Partition function of an Ising spin glass on the tesseract

Spins σ = ±1 on sites a to p have H = −ΣJσσ′ over 32 bonds.
J = 1: ab, ac, ae, ai, bd, bf, cd, dh, ef, eg, em, fh, fn, ik, jl, jn, kl, ko, lp, mn, mo, op
J = −1: bj, cg, ck, dl, gh, go, hp, ij, im, np
Bound ln Z at kT = 2.

Bounds are rounded outwards (lower ones down, upper ones up), and the gaps between them come from the printed numbers.

As a trial state, keep only the tree ab, ai, bd, bj, cd, cg, dh, dl, ef, fh, fn, hp, kl, ko, mn. Correlations multiply along it, with t = tanh(1/2) = 0.4621, so the other bonds' J⟨σσ⟩ are: ac via bd, t³; ae via bdhf, t⁵; bf via dh, t³; ck via dl, t³; eg via fhdc, −t⁵; em via fn, t³; gh via cd, t³; go via cdlk, −t⁵; ij via ab, t³; ik via abdl, −t⁵; im via abdhfn, −t⁷; jl via bd, t³; jn via bdhf, −t⁵; lp via dh, t³; mo via nfhdlk, −t⁷; np via fh, t³; op via kldh, t⁵. Gibbs–Bogoliubov adds (9t³ − 2t⁵ − 2t⁷)/T to 16 ln 2 + 15 ln cosh(1/2), so ln Z ≥ 13.310. Retuning the tree's correlations gives 13.825, with dh moving most, to 0.88.

If a random tree contains each bond with probability ρ, then H is the mean of tree models with couplings J/ρ, and convexity bounds ln Z from above. With the three trees
ac, bj, cd, cg, dh, dl, ef, em, fn, im, jl, jn, kl, ko, lp
ac, bd, bf, cd, dh, ef, eg, hp, ij, ik, im, jn, kl, mo, np
ab, ae, ai, bd, bf, bj, ck, fh, gh, go, jl, ko, mn, mo, op
equally likely, ln Z ≤ 16 ln 2 + (19/3) ln cosh(3/2) + (26/3) ln cosh(3/4) ≤ 18.747. Over all 42,467,328 spanning trees, ρ is the effective resistance: 15/32 on every bond. That gives 18.373.

Any n sites can hold Σρ ≤ n − 1, and within that limit the best ρ evens out |J|/ρ. The densest part is the whole graph, with Σ|J| = 32 for 15 tree bonds. So ln Z ≤ 16 ln 2 + 15 ln cosh(16/15) ≤ 18.373, whatever the signs.

Splitting Z by the relative signs of some spins merges them into one, which feels the sum of their fields. Each line bounds one branch's ln Z with its own best ρ, after any constant ΣJσσ′/T among the merged spins.
a = g: field b + 2e − h + i − o; 15 ln 2 + 13 ln cosh(14/13) + ln cosh(1) ≤ 17.2473
a = −g: field b + 2c + h + i + o; 15 ln 2 + 13 ln cosh(14/13) + ln cosh(1) ≤ 17.2473
a = g = k: field b − c + 2e − h + 2i + l; 14 ln 2 + 11 ln cosh(12/11) + 2 ln cosh(1) ≤ 16.1231
a = g = −k: field b + c + 2e − h − l − 2o; 14 ln 2 + 11 ln cosh(12/11) + 2 ln cosh(1) ≤ 16.1231
a = −g = k: field b + c + h + 2i + l + 2o; 14 ln 2 + 11 ln cosh(12/11) + 2 ln cosh(1) ≤ 16.1231
a = −g = −k: field b + 3c + h − l; 14 ln 2 + ln cosh(3/2) + 8 ln cosh(1) + 4 ln cosh(7/8) ≤ 15.3981
a = g = k = d: field 2b + 2e + 2i; 13 ln 2 + 7 ln cosh(15/14) + 4 ln cosh(7/8) ≤ 13.804
a = g = k = −d: field −2c + 2e − 2h + 2i + 2l; 13 ln 2 + 9 ln cosh(10/9) + 3 ln cosh(1) ≤ 15.000
a = g = −k = d: field 2b + 2c + 2e − 2l − 2o; 13 ln 2 + 9 ln cosh(10/9) + 3 ln cosh(1) ≤ 15.000
a = g = −k = −d: field 2e − 2h − 2o; 13 ln 2 + 7 ln cosh(15/14) + 4 ln cosh(7/8) ≤ 13.804
a = −g = k = d: field 2b + 2c + 2h + 2i + 2o; 13 ln 2 + 9 ln cosh(10/9) + 3 ln cosh(1) ≤ 15.000
a = −g = k = −d: field 2i + 2l + 2o; 13 ln 2 + 7 ln cosh(15/14) + 4 ln cosh(7/8) ≤ 13.804
a = −g = −k = d: field 2b + 4c + 2h − 2l; 13 ln 2 + ln cosh(2) + 7 ln cosh(15/14) + 4 ln cosh(7/8) ≤ 15.129
a = −g = −k = −d: field 2c; 13 ln 2 + ln cosh(1) + 10 ln cosh(4/5) ≤ 12.353
The table sums Z over these branches and those of further splits, giving each its own retuned tree for the lower bound. The spins are picked greedily for the upper bound, in an untimed search. Gaps are relative to ln Z − 16 ln 2, which by enumeration is 3.813.
spins merged | ln Z ≥ | ln Z ≤ | gap | time
ag | 13.915 | 17.941 | 106% | 0.2 s
agk | 14.169 | 17.372 | 84% | 0.3 s
agkd | 14.372 | 16.633 | 59% | 0.5 s
agkdm | 14.535 | 16.452 | 50% | 0.9 s
agkdmp | 14.660 | 15.875 | 32% | 1 s
agkdmpj | 14.776 | 15.405 | 16% | 2 s
agkdmpjf | 14.903 | 14.904 | 0.026% | 0.4 s

Of 24 rings of 4 bonds, 12 are frustrated. Enumeration gives the levels −20 (×34), −16 (×308), −12 (×1978), −8 (×6896), … and ln Z = 14.903. Bethe's choice ρ = 1 gives 14.934, which the bounds already show to be too high. At other temperatures, without branching, ln Z is bounded as follows.
T | tree ≥ | exact | reweighted ≤
8 | 11.20 | 11.34 | 11.62
4 | 11.59 | 12.08 | 13.13
1 | 22.59 | 23.70 | 32.91
1/2 | 42.22 | 43.53 | 64.70